Random pinning in a harmonic four-dimensional hypercubic lattice: the zero-point energy

Atoms of mass 1 on the infinite four-dimensional hypercubic lattice have one displacement x each. A site has 8 neighbours. A bond costs ½K(x_i − x_j)², with K = 1, and each site has a tether 2x². Independently, with probability 1/2, each tether has its stiffness multiplied by 4.
Bound the quantum ground-state energy per atom, e, with ħ = 1.

Bounds and ranges, including those in percent, are rounded outwards (lower ends down, upper ends up). Gaps and other percentages come from the printed bounds.

Let ξ = 1 or 4 be the factor on a tether's stiffness, so that ξ_k = ⟨ξᵏ⟩ = 5/2, 17/2, 65/2, 257/2. With D the force-constant matrix in mass-weighted coordinates, e = ½ tr √D per atom. This is 1.719400 to 1.719401 if every ξ = 1, and 2.445187 to 2.445188 if every ξ = 4. It is jointly concave in the ξ's and, as a trace norm, jointly convex in their square roots. By Jensen's inequality, the uniform crystal with ξ = 5/2 gives e ≤ 2.1147, and that with ξ = 9/4 = ⟨√ξ⟩² gives e ≥ 2.0542. Raising one ξ lowers D^(−1/2), and with it the slope of e in any other, so e is also concave in the probability. Two pure domains thus give e ≥ 1/2 × 1.719400 + 1/2 × 2.445187 ≥ 2.0822.

At most μ₀ = 1 mode per atom can have ω > 0. The moments μ_k = tr Dᵏ per atom are sums over closed walks on the atoms. Staying has the weight (8 + 4ξ)/m, and stepping along a bond −K/m. Using one tether j times brings a factor ξ_j:
μ₁ = 8 + 4ξ₁ = 18
μ₂ = 72 + 64ξ₁ + 16ξ₂ = 368
μ₃ = 704 + 864ξ₁ + 384ξ₂ + 64ξ₃ = 8208
μ₄ = 7336 + 11264ξ₁ + 6656ξ₂ + 256ξ₁² + 2048ξ₃ + 256ξ₄ = 193128

Now 2e sums ω over the modes, and μ_k sums ω²ᵏ. By Hölder's inequality, e ≤ ½√(μ₀μ₁) ≤ 2.1214 and e ≥ ½√(μ₁³/μ₂) ≥ 1.9904. Polynomials that are nonnegative for ω ≥ 0 and have no odd power beyond ω, summed over the modes, do better:
(ω − 3)²(ω − 5)²(ω² + 16ω + 79) = ω⁶ − 83ω⁴ + 3811ω² − 15360ω + 17775 ≥ 0, so 30720e ≤ 17775μ₀ + 3811μ₁ − 83μ₂ + μ₃, or e ≤ 2.0846.
ω(ω − 4)²(ω − 5)²(101ω³ + 1818ω² + 11821ω + 29160) = 101ω⁸ − 8682ω⁶ + 291381ω⁴ − 5769200ω² + 11664000ω ≥ 0, so 23328000e ≥ 5769200μ₁ − 291381μ₂ + 8682μ₃ − 101μ₄, or e ≥ 2.0736.

Such polynomials with n double roots need the moments up to μ_2n, and the best roots are Gauss nodes. The moments are exact, from an expansion in the fluctuations of ξ with the listed number of terms.
n | μ_2n/μ_(2n−1) | terms | e ≥ | e ≤ | gap/upper bound | seconds from n − 1 to n
2 | 23.5 | 58 | 2.0785 | 2.0837 | 0.25% | 0.002
3 | 24.8 | 282 | 2.08240 | 2.08302 | 0.030% | 0.004
4 | 25.3 | 1314 | 2.082910 | 2.082960 | 0.0024% | 0.01
5 | 25.7 | 6050 | 2.082949 | 2.082957 | 0.00038% | 0.04
In all, 2.082949 ≤ e ≤ 2.082957.

The random mixture lies 0.031% to 0.032% above two pure domains. At other probabilities, with n = 8:
probability | μ₁ | μ₂ | e ≥ | e ≤ | excess over domains
0.1 | 13.2 | 195.2 | 1.792224 | 1.792225 | 0.013% to 0.014%
0.25 | 15 | 260 | 1.901352 | 1.901353 | 0.026% to 0.027%
0.75 | 21 | 476 | 2.264229 | 2.264230 | 0.021% to 0.022%
0.9 | 22.8 | 540.8 | 2.372841 | 2.372842 | 0.009% to 0.010%